Which orbitals give the best lower bound from a few operators: 4 electrons in 5 orbitals of the molecule CC1(Cl)B=C1 with its C2–B bond stretched to 1.70 Å

The molecule C₃H₄BCl (SMILES CC1(Cl)B=C1, with its heavy atoms numbered from the left), with its C2–B bond stretched from 1.50 to 1.70 Å. Bond lengths in Å: B–C5 1.37; C2–C5 1.60. We keep 4 electrons in 5 localized RHF/6-31G orbitals, and freeze the other 40. Filled in the mean field: 1 = σ(C2–B–C5), 2 = π(B–C5). Empty: 3 = π*(B–C5), 4 = p(B), 5 = σ*(C2–C5).

Let a_p and b_p remove an up and a down electron from orbital p, and E_pq = a_p†a_q + b_p†b_q. Then H = Σ h_pq E_pq + ½ Σ (pq|rs) (E_pq E_rs − δ_qr E_ps) is defined by these rounded integrals, with h_pq = h_qp and (pq|rs) = (qp|rs) = (rs|pq). Any others are set to zero. That can drop small repulsion integrals, apart from their mean field, which we add to h. With that and the rounding, this H is only a model of the active space. Energies are in millihartree.
h11 = −2163, h22 = −1582, h33 = −1208, h44 = −1073, h55 = −1331, h12 = 1, h13 = −12, h14 = −111, h15 = 95, h23 = 163, h24 = −5, h25 = 2, h34 = 8, h35 = 1
(11|11) = 621, (11|22) = 404, (11|33) = 373, (11|44) = 356, (11|55) = 580, (22|22) = 437, (22|33) = 415, (22|44) = 348, (22|55) = 408, (33|33) = 442, (33|44) = 401, (33|55) = 372, (44|44) = 503, (44|55) = 324, (55|55) = 596
(12|12) = 24, (13|13) = 13, (14|14) = 55, (15|15) = 141, (23|23) = 114, (24|24) = 10, (25|25) = 16, (34|34) = 18, (35|35) = 12, (45|45) = 22
(11|12) = 3, (11|13) = 9, (11|14) = 88, (11|15) = 18, (11|23) = −63, (11|24) = 4, (11|34) = 3, (11|45) = 11, (22|14) = 11, (22|15) = −64, (22|23) = −50, (22|25) = −2, (22|34) = −2, (22|35) = −2, (22|45) = −21, (33|12) = −2, (33|14) = −15, (33|15) = −52, (33|23) = 4, (33|35) = −3, (33|45) = −21, (44|13) = −3, (44|14) = −54, (44|15) = −2, (44|23) = 67, (44|24) = −4, (44|45) = −7, (55|12) = 3, (55|13) = 9, (55|14) = 91, (55|15) = −5, (55|23) = −91, (55|24) = 5, (55|34) = 2, (55|45) = 3
(12|13) = −13, (12|14) = 3, (12|23) = −3, (12|25) = −14, (12|34) = −9, (12|35) = 13, (13|14) = 4, (13|23) = −4, (13|24) = −5, (13|25) = 11, (13|34) = −2, (13|35) = −10, (14|15) = 10, (14|23) = −47, (14|24) = 3, (14|45) = 7, (15|23) = 48, (15|24) = −2, (15|25) = 2, (15|34) = 2, (15|35) = 5, (15|45) = 52, (23|24) = −5, (23|45) = 15, (24|25) = −2, (24|34) = 10, (24|35) = 2, (25|34) = 3, (25|35) = −13, (25|45) = 2, (34|35) = −4, (35|45) = 2

E₀ is the lowest energy of this finite-basis H for 4 electrons with total spin 0. ⟨H⟩ is linear in the moments γ_pq = ⟨E_pq⟩ and Γ(pq|rs) = ⟨E_pq E_rs⟩ − δ_qr γ_ps, the spin-free one- and two-electron reduced density matrices (RDMs). As H is real, we can take the state to be real, with γ_pq = γ_qp and Γ(pq|rs) = Γ(rs|pq) = Γ(qp|sr). Minimizing ⟨H⟩ over all values of the moments that meet a chosen set of necessary conditions is a semidefinite program, and gives a lower bound (the variational 2-RDM method, or bootstrap).

Our operators are the excitations E_pq, the triplet excitations M_pq = √6 b_p†a_q, the singlet pairs S_pq = b_q a_p + b_p a_q, the triplet pairs T_pq = √6 a_q a_p, the hole pairs S† and T†, and c_p = √2 a_p and c†. The square roots only clear fractions. Averaging a state over all directions of its spin leaves γ and Γ unchanged, so we always do so, for trial states too. Then γ and Γ determine the averages of our operators' products. Normal ordering gives
⟨E_pq†E_rs⟩ = δ_pr γ_qs + Γ(qp|rs)
⟨M_pq†M_rs⟩ = 3δ_pr γ_qs − Γ(qp|rs) − 2Γ(qs|rp)
⟨S_pq†S_rs⟩ = Γ(pr|qs) + Γ(ps|qr)
⟨T_pq†T_rs⟩ = Γ(pr|qs) − Γ(ps|qr)

The N-representability conditions that we impose are:
- Sum rules, two for the number of electrons and one for the total spin: Σ γ_pp = 4, Σ_r Γ(pq|rr) = 3γ_pq and Σ_r Γ(pr|rq) = 0.
- Box bounds: 0 ≤ γ_pp ≤ 2, 0 ≤ Γ(pp|qq) ≤ 4, and any other γ is within ±1 and Γ within ±2.
- ⟨A†A⟩ ≥ 0 for each single operator A above.
- The square O†O has ⟨O†O⟩ ≥ 0 for every real combination O of the operators in a chosen basis, so that their moment matrix ⟨A†B⟩ is positive semidefinite. It has a block for each type of operator, and the constant 1 counts as type E. Complete blocks give the P (S, T), Q (S†, T†) and G (E, M) conditions.

This H is small enough to diagonalize, so we do that first. To make a trial state, we take the main kets of the exact lowest state, and optimize and round their amplitudes. This trial state, which we don't normalize, gives an upper bound. In its kets, pq creates the singlet pair a_p†b_q† + a_q†b_p†, and pp creates a_p†b_p†.
ψ = 200|11 22⟩ − 32|11 33⟩ − 16|22 55⟩ + 6|14 23⟩ − 5|22 44⟩ + 4|11 23⟩ + 3|12 35⟩ − 3|15 23⟩ + 3|33 55⟩ + 2|11 34⟩ − 2|11 55⟩ − 2|14 33⟩ − 2|22 45⟩ − |12 34⟩ + |23 44⟩ − |23 55⟩
Its energy is U ≈ −4905.817, and its correlation energy, counted from its first ket, is 42. The orbitals hold 1.98, 1.94, 0.06, 0.01 and 0.02 electrons, each rounded separately. By the gap we mean U minus the lower bound, and by a gain or loss a rise or fall of the lower bound. We also solve with complete blocks beforehand, and use that bound and E₀ to judge our progress and decide when to stop.

We start with these operators in the basis:
Complete blocks: S†, T†
The bound is then −5556.

A complete block is the same condition in any orbitals, but a few operators are not, and nor are the box bounds. We add up to 21 operators in these orbitals, and then start again in atom-centred orbitals that span the same space. To set that budget, we made a first run in each set of orbitals, not shown here. Each could go past 9 operators while its gap was still large, but had to stop once it had 21 or more. They added 21 and 21 respectively, and both were cut off with their gaps still large. We took the smallest number, but at least 9. At each step we look for single operators or small groups that would rule out the current minimizer, and shortlist them, mainly by cheap estimates that use ψ. We try each candidate by solving again, and keep the one that raises the bound most per operator. Those that we show or work through are picked afterwards: the winner, and a sample that favours large gains and violations. Choices are made before rounding, and ties or very near ties are broken arbitrarily. Gains, losses and computed bounds follow from the rounded gaps, so a very small gain or loss shows as zero. Moments, matrix entries, weights and other diagnostics are each rounded from unrounded values, so they can disagree in the last digits, or show as zero when small. Numbers are computed in floating point unless they are called proved. Proved bounds are rounded outwards, and the windows between them come from the printed numbers, as do percentages. By the minimizer we mean the optimal moments, taken near their analytic centre if they aren't unique.

The dual solution is a certificate: it writes ⟨H⟩ as the bound plus nonnegative terms, such as weighted squares. A term's slack is its value in ψ, so the slacks add up to the gap and show where the bound, or ψ, falls short. In a tight certificate, an operator's square can therefore have a large weight only if the operator nearly annihilates ψ. A certificate's split into squares isn't unique, so squares that we quote in different places can come from different splits. If a square averages to −v at the minimizer, forcing it up to zero should raise the bound by about kv²/2, where k is its stiffness. A new operator often gains more than that, since it allows other squares too. One extra solve gives the stiffness of every square: 1/k = gᵀ(∇²Φ)⁻¹g, where g is the gradient of that average with respect to the independent moments, and Φ = −μ Σ log det is the interior-point solver's barrier, summed over the blocks and scalar inequalities, at the central path's point with μ = gap/200.

Step 1. The gap is 650. We try 22 candidates, and show 10.
Terms with most slack, taking at most one from each block: the square of T24† + 0.86 T34† + 0.54 T13† + 0.4 T12† + … with weight 54 has 226; the square of S25† − 0.7 S35† − 0.37 S12† + 0.2 S13† + … with weight 95 has 99.
The off-diagonal moments that lower the minimizer's energy most, relative to ψ, are Γ(23|55) = 1.55 (0.00 in ψ; coefficient −182 in ⟨H⟩, counting every term with this moment), Γ(23|44) = −1.63 (0.00 in ψ; coefficient 134 in ⟨H⟩), Γ(14|55) = −0.65 (0.00 in ψ; coefficient 182 in ⟨H⟩) and Γ(23|23) = −0.85 (−0.31 in ψ; coefficient 114 in ⟨H⟩).
add | lowest eigenvector of the enlarged matrix | eigenvalue −v | eigenvector's square in ψ | k | kv²/2 | gain
E23, E32, E44 | 0.7 E44 + 0.6 E23 + 0.4 E32 | −2.2 | 0.24 | 170 | 411 | 232
E23, E44 | 0.7 E44 + 0.7 E23 | −1.4 | 0.03 | 330 | 323 | 192
E23, E55 | 0.7 E55 − 0.7 E23 | −1.3 | 0.04 | 320 | 270 | 168
E32, E44 | 0.8 E44 + 0.6 E32 | −1.0 | 0.60 | 280 | 140 | 89
M25, M35 | 0.7 M25 + 0.7 M35 | −2.3 | 0.02 | 72 | 190 | 135
M45, M53, M54 | 0.6 M54 − 0.6 M45 + 0.4 M53 | −4.9 | 0.06 | 2.4 | 29 | 15
M45, M54 | 0.7 M54 − 0.7 M45 | −3.6 | 0.04 | 3.6 | 23 | 12
S25, S35 | 0.7 S35 − 0.7 S25 | −0.80 | 0.008 | 610 | 195 | 87
S33, S44, S55 | 0.7 S44 + 0.6 S55 + 0.4 S33 | −3.3 | 0.03 | 16 | 87 | 33
T24, T34 | 0.7 T34 + 0.7 T24 | −2.4 | 0.01 | 140 | 403 | 183
We keep E23 and E44. Since E23 takes an electron from the nearly empty π*(B–C5), it nearly annihilates ψ, and its square averages to only 0.064 there. The new certificate has E23 in the square of E23 + 0.85 E44, with weight 119.

Step 2. The gap is 458. We try 30 candidates.
Off the diagonal, the energy is lowered most by Γ(14|55) = −1.06 (0.00 in ψ; coefficient 182 in ⟨H⟩), Γ(23|55) = 0.59 (0.00 in ψ; coefficient −182 in ⟨H⟩), Γ(23|23) = −0.85 (−0.31 in ψ; coefficient 114 in ⟨H⟩) and Γ(15|23) = −0.68 (−0.09 in ψ; coefficient 96 in ⟨H⟩).
As a check, we then solve for each operator not yet in block E, with these gains: the constant → 5; E11 → 4; E12 → 0; E13 → 10; E14 → 10; E15 → 23; E21 → 1; E22 → 3; E24 → 2; E25 → 2; E31 → 9; E32 → 40; E33 → 22; E34 → 0; E35 → 1; E41 → 11; E42 → 0; E43 → 3; E45 → 22; E51 → 22; E52 → 4; E53 → 3; E54 → 17; E55 → 51.
The best of these is also the best of our candidates. We keep E55, which counts the electrons in σ*(C2–C5).

Step 3. The gap is 407. We try 27 candidates, and show 10.
Terms with most slack: the square of T13† + 0.54 T34† + 0.51 T12† + 0.39 T24† + … with weight 47 has 82; the square of S15† + 0.44 S45† + 0.28 S11† + 0.25 S14† + … with weight 161 has 78.
add | eigenvector | −v | in ψ | k | kv²/2 | gain
E14 | 0.7 E14 + 0.7 E55 − 0.3 E44 − 0.09 E23 | −1.0 | 0.02 | 330 | 165 | 87
E25 | 0.7 E44 − 0.7 E25 − 0.2 E55 + 0.2 E23 | −0.35 | 0.008 | 22 | 1 | 3
E35 | 0.7 E35 + 0.7 E44 + 0.2 E23 + … | −0.83 | 0.013 | 14 | 5 | 1
E42 | 0.7 E55 − 0.5 E44 − 0.5 E23 + 0.2 E42 | −0.10 | 0.14 | 170 | 1 | 2
E43 | 0.7 E43 − 0.5 E55 + 0.5 E23 − 0.2 E44 | −0.41 | 0.050 | 28 | 2 | 2
E52 | 0.7 E44 + 0.5 E23 − 0.4 E55 − 0.2 E52 | −0.10 | 0.14 | 110 | 1 | 2
E54 | 0.7 E54 + 0.5 E23 + 0.4 E44 − 0.2 E55 | −1.5 | 0.02 | 42 | 47 | 24
M43, M44, M45 | 0.6 M44 − 0.6 M45 + 0.6 M43 | −5.5 | 0.07 | 1.3 | 20 | 11
S15, S45 | 0.7 S45 + 0.7 S15 | −0.66 | 0.002 | 520 | 113 | 73
T15, T45 | 0.7 T15 + 0.7 T45 | −1.4 | <0.01 | 92 | 90 | 50
We keep E14, which moves an electron from p(B) to σ(C2–B–C5). Since E14 takes an electron from the nearly empty p(B), it nearly annihilates ψ, and its square averages to only 0.010 there. The new certificate has E14 in the square of E14 + 0.84 E55 − 0.74 E44 − 0.15 E23, with weight 81, and its cross terms with E14 supply 137 of the coefficient 182 of Γ(14|55) in ⟨H⟩.

In tables, O combines the new operators, and perhaps some already in the basis, so that its square has a negative average at the minimizer.

Steps 4 to 17, showing only what we keep:
step | gap | add | O | ⟨O†O⟩ | in ψ | gain
4 | 320 | E32 | E14 − 0.5 E44 − 0.4 E32 | −0.27 | 0.22 | 42
5 | 278.2 | E15 | E15 + 0.9 E44 | −0.85 | 0.023 | 38.9
6 | 239.3 | E45 | E45 + E55 | −1.9 | 0.05 | 52.3
7 | 187.0 | E54 | E54 + 0.9 E44 | −1.0 | 0.01 | 51.1
8 | 135.9 | E35 | E35 + E45 | −2.8 | 0.03 | 20.0
9 | 115.9 | E33 | E23 + 0.9 E33 + 0.3 E32 | −0.34 | 0.14 | 16.4
10 | 99.5 | E51 | E15 + 0.8 E23 + 0.3 E32 + 0.3 E51 | −0.13 | 0.11 | 12.6
11 | 86.9 | M34, M35, M43, M53 | M34 − M43 − 0.7 M35 + 0.7 M53 | −16 | 0.3 | 31.0
12 | 55.9 | E25 | E25 − E45 | −0.79 | 0.017 | 7.7
13 | 48.2 | E41 | E25 − 0.7 E35 + 0.2 E41 | −0.065 | 0.089 | 7.1
14 | 41.1 | E53 | E53 + E54 | −0.73 | 0.059 | 5.6
15 | 35.5 | E13 | E13 − E54 | −0.57 | 0.008 | 6.1
16 | 29.44 | E24 | E24 + 0.9 E55 | −0.54 | 0.025 | 3.63
17 | 25.81 | E43 | E33 + E43 | −1.6 | 0.16 | 3.86

With 21 operators added, the bound is −4927.77 and the gap is 21.95.

The sum-of-squares certificate for the conditions that we chose, rounded to rational numbers and verified in exact arithmetic, proves E₀ ≥ −4927.77. These are some of its main squares:
weight | operator | slack
248 | E15 + 0.2 E23 + 0.18 E45 + 0.16 E44 + … | 2.1
138 | S11† + 0.27 S14† + 0.26 S15† + 0.13 S55† + … | 2.2
126 | E23 + 0.43 E44 + 0.18 E32 − 0.18 E55 + … | 1.0
To see why S11† and S55† go together, note that S11†|22 55⟩ = S55†|11 22⟩. These kets have amplitudes −16 and 200 in ψ, so they cancel in S11† + 0.08 S55†. Its square averages to 0.0036 in ψ, against 0.029 for S11† alone.
Note that E23|11 33⟩ = E32|11 22⟩. These kets have amplitudes −32 and 200 in ψ, so they cancel in E23 + 0.16 E32. Its square averages to 0.015 in ψ, against 0.064 for E23 alone.

With the trial state, we have proved −4927.77 ≤ E₀ ≤ −4905.81, a window of 21.96, or 52% of ψ's correlation energy. Our earlier diagonalization gave E₀ ≈ −4906.23, so the lower bound is off by 21.54 and the upper by 0.42.

Now take atom-centred orbitals. In terms of the first set of orbitals χ, they are:
1 = sp(C2) ≈ 0.68χ1 + 0.28χ4 + 0.68χ5
2 = p(B) ≈ −0.37χ1 + 0.06χ3 + 0.93χ4
3 = sp(C5) ≈ 0.63χ1 + 0.24χ4 − 0.73χ5
4 = p′(B) ≈ 0.61χ2 + 0.79χ3 − 0.06χ4
5 = p(C5) ≈ 0.80χ2 − 0.61χ3
The integrals are rounded afresh, so E₀ may change a little:
h11 = −1650, h22 = −1144, h33 = −1774, h44 = −1189, h55 = −1602, h12 = 191, h13 = −384, h14 = 7, h15 = −4, h23 = 222, h24 = −1, h25 = −10, h34 = 8, h35 = −3, h45 = −135
(11|11) = 808, (11|22) = 294, (11|33) = 461, (11|44) = 290, (11|55) = 362, (22|22) = 545, (22|33) = 310, (22|44) = 465, (22|55) = 291, (33|33) = 760, (33|44) = 312, (33|55) = 586, (44|44) = 505, (44|55) = 306, (55|55) = 592
(12|12) = 3, (13|13) = 13, (15|15) = 6, (23|23) = 5, (24|24) = 28, (25|25) = 3, (35|35) = 54, (45|45) = 5
(11|12) = −23, (11|13) = 22, (11|23) = −16, (11|24) = 2, (11|45) = 4, (22|12) = 7, (22|13) = 6, (22|23) = 10, (22|45) = −7, (33|12) = −14, (33|13) = 16, (33|23) = −17, (33|45) = −12, (44|12) = 3, (44|13) = 5, (44|23) = 4, (44|45) = −5, (55|12) = −9, (55|23) = −13, (55|45) = −10
(12|13) = −2, (12|23) = 2, (13|23) = −2, (15|24) = −2, (15|25) = −2, (15|35) = 4, (23|45) = −2, (24|35) = −5, (25|35) = −7, (34|35) = −2

As before, we first diagonalize H, solve with complete blocks, and make a trial state:
ψ = 100|13 45⟩ + 87|13 55⟩ + 85|11 55⟩ + 83|11 45⟩ + 77|33 45⟩ − 63|12 55⟩ + 62|33 55⟩ + 52|13 44⟩ − 51|23 55⟩ − 50|12 45⟩ − 48|23 45⟩ + 48|33 44⟩ + 38|11 44⟩ + 30|22 55⟩ − 22|23 44⟩ + 21|22 45⟩ − 20|12 44⟩ + 8|22 44⟩ + 5|14 35⟩ − 3|11 33⟩ − 3|24 35⟩ + 2|12 33⟩ + 2|13 25⟩ − 2|14 55⟩ − 2|44 55⟩ + |11 25⟩ + |13 24⟩ + |15 44⟩ + |25 33⟩ − |34 55⟩
Its energy is U ≈ −4905.088, and its correlation energy, counted from the determinant of its most occupied natural orbitals, is 42. The orbitals hold 0.91, 0.28, 0.81, 0.78 and 1.22 electrons.

With the same starting basis, the bound is −5366.

Step 1. The gap is 461. We try 22 candidates, and show 11.
Slack in each block or other part of the certificate, leaving out any that rounds to zero: box bounds 91, single operators 175, S† 93, T† 102.
Terms with most slack: the square of S44† + 0.76 S55† + 0.7 S12† + 0.4 S22† + … with weight 11 has 48; the square of T14† + 0.83 T24† + 0.65 T15† + 0.41 T25† + … with weight 21 has 44.
(a) The minimizer has Γ(33|55) = 0 (0.94 in ψ), Γ(35|53) = 0 (−0.50 in ψ; coefficient 54 in ⟨H⟩), Γ(11|55) = 1.41, Γ(13|55) = 0.87, Γ(15|51) = 0 and Γ(15|53) = −0.54. For O = T35 − 0.6 T15,
⟨O†O⟩ = [Γ(33|55) − Γ(35|53)] + 0.36[Γ(11|55) − Γ(15|51)] − 1.2[Γ(13|55) − Γ(15|53)] = 0.00 + 0.51 − 1.69 = −1.18, against 0.21 in ψ.
Adding T15 and T35 would give the enlarged matrix the lowest eigenvalue −0.88, whose eigenvector's square has stiffness 260, which suggests a gain of 101. They gain 91.
(b) The minimizer has Γ(11|13) = 0.83 (0.38 in ψ; coefficient 44 in ⟨H⟩), Γ(11|11) = 0 (0.33 in ψ), Γ(11|33) = 0 and Γ(13|31) = 0. For O = S11 − S13,
⟨O†O⟩ = 2Γ(11|11) + [Γ(11|33) + Γ(13|31)] − 4Γ(11|13) = 0.00 + 0.00 − 3.32 = −3.32, against 0.02 in ψ.
Adding S11 and S13 would give eigenvalue −1.7 and stiffness 59, so we expect 85. They gain 74.
Gains from other candidates: E11 and E13 → 72; E31 and E33 → 68; M14 and M15 → 60; M14, M15 and M32 → 69; M23, M41 and M43 → 86; M41 and M43 → 80; M41, M43 and M45 → 81; M41 and M53 → 29; M43 and M51 → 32.
We keep T15 and T35. The operator T15 − 1.1 T35 takes an electron from the antibonding combination of sp(C2) and sp(C5), φ1 − 1.1φ3 (where φ_p is orbital p), which holds only 0.017 electrons. So its square averages to only 0.061 in ψ, against 1.7 for T15 alone. The new certificate has T15 in the square of T35 − 0.71 T15, with weight 99.

Step 2. The gap is 370. We try 22 candidates, and show 6.
Off the diagonal, the energy is lowered most by γ23 = −0.74 (−0.47 in ψ; coefficient 444 in ⟨H⟩), Γ(35|35) = −0.32 (−0.01 in ψ; coefficient 54 in ⟨H⟩) and γ45 = 0.97 (0.92 in ψ; coefficient −270 in ⟨H⟩).
add | eigenvector | −v | in ψ | k | kv²/2 | gain
E11, E55 | 0.7 E11 − 0.7 E55 | −0.40 | 0.40 | 380 | 30 | 30
M14, M15 | 0.7 M15 − 0.7 M14 | −2.7 | 0.15 | 29 | 106 | 69
T12 | 0.7 T35 − 0.7 T12 − 0.2 T15 | −1.4 | 0.28 | 13 | 13 | 14
T14, T23 | 0.7 T23 − 0.5 T14 + 0.5 T15 + … | −2.7 | 0.06 | 4.5 | 16 | 23
T23 | 0.7 T23 + 0.6 T15 − 0.3 T35 | −1.6 | 0.14 | 10 | 13 | 13
T45 | 0.7 T45 + 0.6 T15 − 0.3 T35 | −1.2 | 0.11 | 5.7 | 4 | 12
We keep M14 and M15. The operator M15 − 1.3 M14 takes an electron from the antibonding combination of p(C5) and p′(B), φ5 − 1.3φ4, which holds only 0.06 electrons. So its square averages to only 0.26 in ψ, against 1.9 for M15 alone. The new certificate has M15 in the square of M15 − 0.8 M14, with weight 21, and its cross terms with M15 supply −99 of the coefficient −270 of γ45 in ⟨H⟩.

Step 3. The gap is 301. We try 36 candidates, and show 6.
Gains from some candidates: M12 → 9; M13 → 5; S12 and S33 → 24; T14 → 13; T23 → 10; T24 → 11.
A larger group can help where its members can't. So when progress is slow, we may also add many of a block's operators at once, and repeatedly drop those that the certificate needs least. Of the groups along the way that are small enough for one step (never over 14) and keep over 15% of the gain that the pruning starts with, we take the one that gains most per operator. Blocks that are hardly violated or lack fewer than four operators are left out. A dash means that the operators added gain too little to be worth pruning, or that pruning left no such group.
block | lowest eigenvalue if complete | missing operators | gain from all | group left by pruning | its gain | per operator
E | −6.5 | 26 | 289 | 1, E11, E13, E31, E33, E45, E54, E55 | 163 | 20
M | −13 | 23 | 206 | M13, M21, M23, M25, M31, M32, M34, M41, M43, M44, M45, M54 | 135 | 11
S | −4.4 | 15 | 207 | S11, S13, S15, S22, S24, S33, S35, S44 | 138 | 17
T | −2.9 | 8 | 66 | T24, T25 | 36 | 18
c | −0.86 | 5 | 28 | – | – | –
We keep the constant, E11, E13, E31, E33, E45, E54 and E55.

Step 4. The gap is 138.1. We try 50 candidates, and show 10.
Slack by part: box bounds 1, single operators 6, E 29, M 2, S† 63, T† 37.
(a) The minimizer has Γ(12|44) = −0.04 (−0.35 in ψ; coefficient 6 in ⟨H⟩) and Γ(15|42) = −0.08 (0.25 in ψ; coefficient −4 in ⟨H⟩). For A = M14, B = M15 and C = M24,
⟨A†A⟩ = 3γ44 − 2Γ(11|44) − Γ(14|41) = 1.20
⟨A†B⟩ = 3γ45 − 2Γ(11|45) − Γ(14|51) = 1.46, ⟨B†B⟩ = 3γ55 − 2Γ(11|55) − Γ(15|51) = 1.77
⟨A†C⟩ = −2Γ(12|44) − Γ(14|42) = −0.10, ⟨B†C⟩ = −2Γ(12|45) − Γ(15|42) = 0.83, ⟨C†C⟩ = 3γ44 − 2Γ(22|44) − Γ(24|42) = 2.03
So O = A − 0.9B + 0.4C has ⟨O†O⟩ = −0.35, against 0.40 in ψ.
Adding M24 would give eigenvalue −0.17 and stiffness 44, so we expect 0.6. It gains 1.3.
(b) The minimizer has γ23 = −0.78 (−0.47 in ψ; coefficient 444 in ⟨H⟩), Γ(23|33) = −0.39 (−0.17 in ψ; coefficient −34 in ⟨H⟩), γ22 = 0.35, γ33 = 0.72, Γ(23|32) = 0.23 and Γ(33|33) = 0.07. For O = E32 + 0.9 E33,
⟨O†O⟩ = [γ22 + Γ(23|32)] + 0.81[γ33 + Γ(33|33)] + 1.8[γ23 + Γ(23|33)] = 0.58 + 0.64 − 2.11 = −0.89, against 0.12 in ψ.
Adding E32 would give eigenvalue −0.62 and stiffness 74, so we expect 14. It gains 11.6.
Gains from other candidates: E25 → 7.8; E53 → 8.8; M12 → 6.0; M12 and M13 → 21.6; M32 → 5.7; M33 → 0.9; M52 → 2.5; S22 and S44 → 13.4.
We keep E32, which moves an electron from p(B) to sp(C5). The operator E32 + 0.6 E33 takes an electron from the antibonding combination of p(B) and sp(C5), φ2 + 0.6φ3, which holds only 0.009 electrons. So its square averages to only 0.015 in ψ, against 0.39 for E32 alone. The new certificate has E32 in the square of E33 + 0.86 E32 − 0.3 E11 + 0.29 E13 + …, with weight 22, and its cross terms with E32 supply −12 of the coefficient −32 of Γ(11|23) in ⟨H⟩.

Steps 5 to 11, showing only what we keep:
step | gap | add | O | ⟨O†O⟩ | in ψ | gain
5 | 126.5 | E23 | E32 + E33 − 0.5 E23 − 0.3 E45 | −0.17 | 0.30 | 20.8
6 | 105.7 | E35 | E32 − E35 + 0.6 E31 | −1.3 | 0.72 | 10.5
7 | 95.2 | E24, E42 | E42 + 0.8 E24 + 0.7 E13 | −2.6 | 1.3 | 21.5
8 | 73.7 | E22 | E22 − 0.9 E33 + 0.7 E31 + 0.4 E23 | −0.28 | 0.070 | 10.7
9 | 63.0 | E41 | E42 + 0.8 E41 | −0.62 | 0.035 | 8.4
10 | 54.6 | E43 | E43 − 0.9 E35 − 0.9 E41 | −1.1 | 0.62 | 11.4
11 | 43.2 | E21 | E32 − 0.9 E21 + 0.9 E23 + 0.5 E33 | −0.27 | 0.054 | 6.1

With 21 operators added, the bound is −4942.2 and the gap is 37.1.

The sum-of-squares certificate for the conditions that we chose, rounded to rational numbers and verified in exact arithmetic, proves E₀ ≥ −4942.3. These are some of its main squares:
weight | operator | slack
366 | E11 + 0.49 E55 + 0.39 E33 − 1.94 + … | 4.2
285 | E33 + 0.68 E55 + 0.36 E13 − 1.61 + … | 3.0
83 | S13† + 0.75 S11† + 0.55 S33† − 0.2 S23† + … | 2.8

With the trial state, we have proved −4942.3 ≤ E₀ ≤ −4905.0, a window of 37.3, or 89% of ψ's correlation energy. Our earlier diagonalization gave E₀ ≈ −4905.5, so the lower bound is off by 36.8 and the upper by 0.5.

Each set of orbitals has its own trial state, and complete blocks would leave them gaps of 2.389 and 2.405. So to compare them, we give how far each gap is above that:
operators added, at most | localized orbitals | atom-centred orbitals
0 | 648 | 459
4 | 318 | 299
8 | 133.5 | 299
13 | 84.5 | 124.1
17 | 38.7 | 71.3
21 | 19.56 | 34.7